Chiral 6-state clock chain, with J₁, J₂, D₁ and D₂

An infinite chain has angles φ that are multiples of 60°. The energy is the sum over i of w = J₁·2cos(φᵢ − φᵢ₋₁) + J₂·2cos(φᵢ − φᵢ₋₂) + D₁·2cos(φᵢ − φᵢ₋₁ − 60°) + D₂·2cos(φᵢ − φᵢ₋₂ − 60°). Bound the least energy per site, E₀, over all sequences, for (J₁, J₂, D₁, D₂) = (5, 3, −2, −8), (−2, 2, 1, −2) and (1, −2, 1, 2).

Only the turns φᵢ − φᵢ₋₁ matter. Write each as a digit, in units of 60°. A sequence is a walk v → v′ on 6 states, the last symbol, and w(x) is the cost of appending x. For any function u, u(v′) − u(v) telescopes, so E₀ ≥ min [w + u(v′) − u(v)] over all steps. Any cycle's mean cost is an upper bound, and the best u reaches the minimum mean cycle.

For (5, 3, −2, −8), no step is cheaper than appending 3 to 4, so E₀ ≥ −10 + 3 + 2 − 16 = −21. Howard's policy iteration chooses one step p from each state, at first the cheapest. It keeps the best cycle, reroutes the states that miss it, and solves u(v) = w − (cycle mean) + u(v′) along p. The next round takes the steps of least w + u(v′). The table gives each round's p, after rerouting, and its u.

v | w(0) | w(1) | w(2) | w(3) | w(4) | w(5) | p₁ | u₁
0 | 6 | −12 | −18 | −6 | 12 | 18 | 2 | 19/2
1 | −5 | −10 | −5 | 5 | 10 | 5 | 5 | 21
2 | −3 | 3 | 6 | 3 | −3 | −6 | 5 | 10
3 | 10 | 14 | 4 | −10 | −14 | −4 | 4 | 0
4 | 21 | 12 | −9 | −21 | −12 | 9 | 3 | −7/2
5 | 19 | −1 | −20 | −19 | 1 | 20 | 3 | −3/2

Round 1: repeating (43) gives E₀ ≤ −35/2. Take u = u₁. Then no excess Δ = w + u(v′) − u(v) + 35/2 is negative:

v | u | Δ(0) | Δ(1) | Δ(2) | Δ(3) | Δ(4) | Δ(5)
0 | 19/2 | 47/2 | 17 | 0 | 2 | 33/2 | 49/2
1 | 21 | 1 | 15/2 | 3/2 | 3/2 | 3 | 0
2 | 10 | 14 | 63/2 | 47/2 | 21/2 | 1 | 0
3 | 0 | 37 | 105/2 | 63/2 | 15/2 | 0 | 12
4 | −7/2 | 103/2 | 54 | 22 | 0 | 11/2 | 57/2
5 | −3/2 | 95/2 | 39 | 9 | 0 | 33/2 | 75/2

Δ vanishes along 4 → 3 → 4, which repeats (34), so E₀ = (2J₂ + 4D₂ − 3J₁ − 3D₁)/2 = −35/2. No other cycle ties. A cheapest fault, …(34) 4 (34)…, pays 11/2 on 4 → 4. Now vary J₂ alone. As E₀ is concave, certificates at the crossings and limits (not shown) prove the whole table.

a ground state | E₀ | range
(3) | 2J₂ − 16 | J₂ ≤ −9/2
(34) | (2J₂ − 41)/2 | −9/2 ≤ J₂ ≤ 23/4
(4) | −9 − J₂ | 23/4 ≤ J₂ ≤ 14
(12) | 5 − 2J₂ | J₂ ≥ 14

For (−2, 2, 1, −2), no step is cheaper than appending 0 to 2, so E₀ ≥ −4 − 2 + 1 − 2 = −7.

v | w(0) | w(1) | w(2) | w(3) | w(4) | w(5) | p₁ | u₁ | p₂ | u₂
0 | −1 | −2 | −1 | 1 | 2 | 1 | 1 | 0 | 2 | 0
1 | −5 | −4 | 1 | 5 | 4 | −1 | 0 | −3/2 | 0 | −1
2 | −7 | −2 | 5 | 7 | 2 | −5 | 0 | −7/2 | 0 | −3
3 | −5 | 2 | 7 | 5 | −2 | −7 | 0 | −3/2 | 5 | −1
4 | −1 | 4 | 5 | 1 | −4 | −5 | 5 | −1/2 | 5 | 1
5 | 1 | 2 | 1 | −1 | −2 | −1 | 2 | 1 | 2 | 2

Gaps are relative to the full range of the energy per site, from the minimum to the maximum mean cycle, 11.
Round 1: repeating (10) gives E₀ ≤ −7/2. A worst step, 0 → 2, gives E₀ ≥ −1 − 7/2 = −9/2, a gap of 9.1%.
Round 2: repeating (20) gives E₀ ≤ −4. Take u = u₂. Then no excess Δ = w + u(v′) − u(v) + 4 is negative:

v | u | Δ(0) | Δ(1) | Δ(2) | Δ(3) | Δ(4) | Δ(5)
0 | 0 | 3 | 1 | 0 | 4 | 7 | 7
1 | −1 | 0 | 0 | 3 | 9 | 10 | 6
2 | −3 | 0 | 4 | 9 | 13 | 10 | 4
3 | −1 | 0 | 6 | 9 | 9 | 4 | 0
4 | 1 | 2 | 6 | 5 | 3 | 0 | 0
5 | 2 | 3 | 3 | 0 | 0 | 1 | 3

Δ vanishes along 1 → 1, which repeats (1), so E₀ = J₁ − J₂ + 2D₁ + D₂ = −4. The only other such cycles, (4), (02) and (35), share no state with it or each other, so there is no residual entropy. Now vary J₂ alone.

a ground state | E₀ | range
(0) | 2J₂ − 5 | J₂ ≤ −1/2
(01) | (2J₂ − 11)/2 | −1/2 ≤ J₂ ≤ 7/4
(1) | −2 − J₂ | 7/4 ≤ J₂ ≤ 5/2
(45) | (1 − 4J₂)/2 | J₂ ≥ 5/2

For (1, −2, 1, 2), no step is cheaper than appending 4 to 1, so E₀ ≥ −1 − 2 − 2 − 2 = −7.

v | w(0) | w(1) | w(2) | w(3) | w(4) | w(5) | p₁ | u₁ | p₂ | u₂ | p₃ | u₃
0 | 1 | 5 | 4 | −1 | −5 | −4 | 4 | 1 | 4 | 4 | 4 | 4
1 | 5 | 7 | 2 | −5 | −7 | −2 | 4 | −1 | 4 | 2 | 4 | 2
2 | 7 | 5 | −2 | −7 | −5 | 2 | 3 | −2 | 3 | 0 | 3 | 0
3 | 5 | 1 | −4 | −5 | −1 | 4 | 3 | 0 | 2 | 3/2 | 2 | 3/2
4 | 1 | −1 | −2 | −1 | 1 | 2 | 2 | 1 | 2 | 7/2 | 2 | 7/2
5 | −1 | 1 | 2 | 1 | −1 | −2 | 0 | 5 | 0 | 17/2 | 2 | 15/2

Gaps are relative to the full range, 25/2.
Round 1: repeating (3) gives E₀ ≤ −5. The worst step, 3 → 2, gives E₀ ≥ −4 − 2 = −6, a gap of 8.0%.
Round 2: repeating (32) gives E₀ ≤ −11/2. The worst step, 5 → 2, gives E₀ ≥ 2 − 17/2 = −13/2, a gap of 8.0%.
Round 3: repeating (32) gives E₀ ≤ −11/2. Take u = u₃. Then no excess Δ = w + u(v′) − u(v) + 11/2 is negative:

v | u | Δ(0) | Δ(1) | Δ(2) | Δ(3) | Δ(4) | Δ(5)
0 | 4 | 13/2 | 17/2 | 11/2 | 2 | 0 | 5
1 | 2 | 25/2 | 25/2 | 11/2 | 0 | 0 | 9
2 | 0 | 33/2 | 25/2 | 7/2 | 0 | 4 | 15
3 | 3/2 | 13 | 7 | 0 | 1/2 | 13/2 | 31/2
4 | 7/2 | 7 | 3 | 0 | 5/2 | 13/2 | 23/2
5 | 15/2 | 1 | 1 | 0 | 1/2 | 1/2 | 7/2

Δ vanishes along 3 → 2 → 3, which repeats (23), so E₀ = (2J₂ − 3J₁ − 2D₂)/2 = −11/2. No other cycle ties. A cheapest fault, …(23) 3 (23)…, pays 1/2 on 3 → 3. Now vary D₁ alone.

a ground state | E₀ | range
(1) | 5 + 2D₁ | D₁ ≤ −8
(2) | D₁ − 3 | −8 ≤ D₁ ≤ −5/2
(23) | −11/2 | −5/2 ≤ D₁ ≤ 3/2
(3) | −4 − D₁ | 3/2 ≤ D₁ ≤ 7
(4) | 3 − 2D₁ | D₁ ≥ 7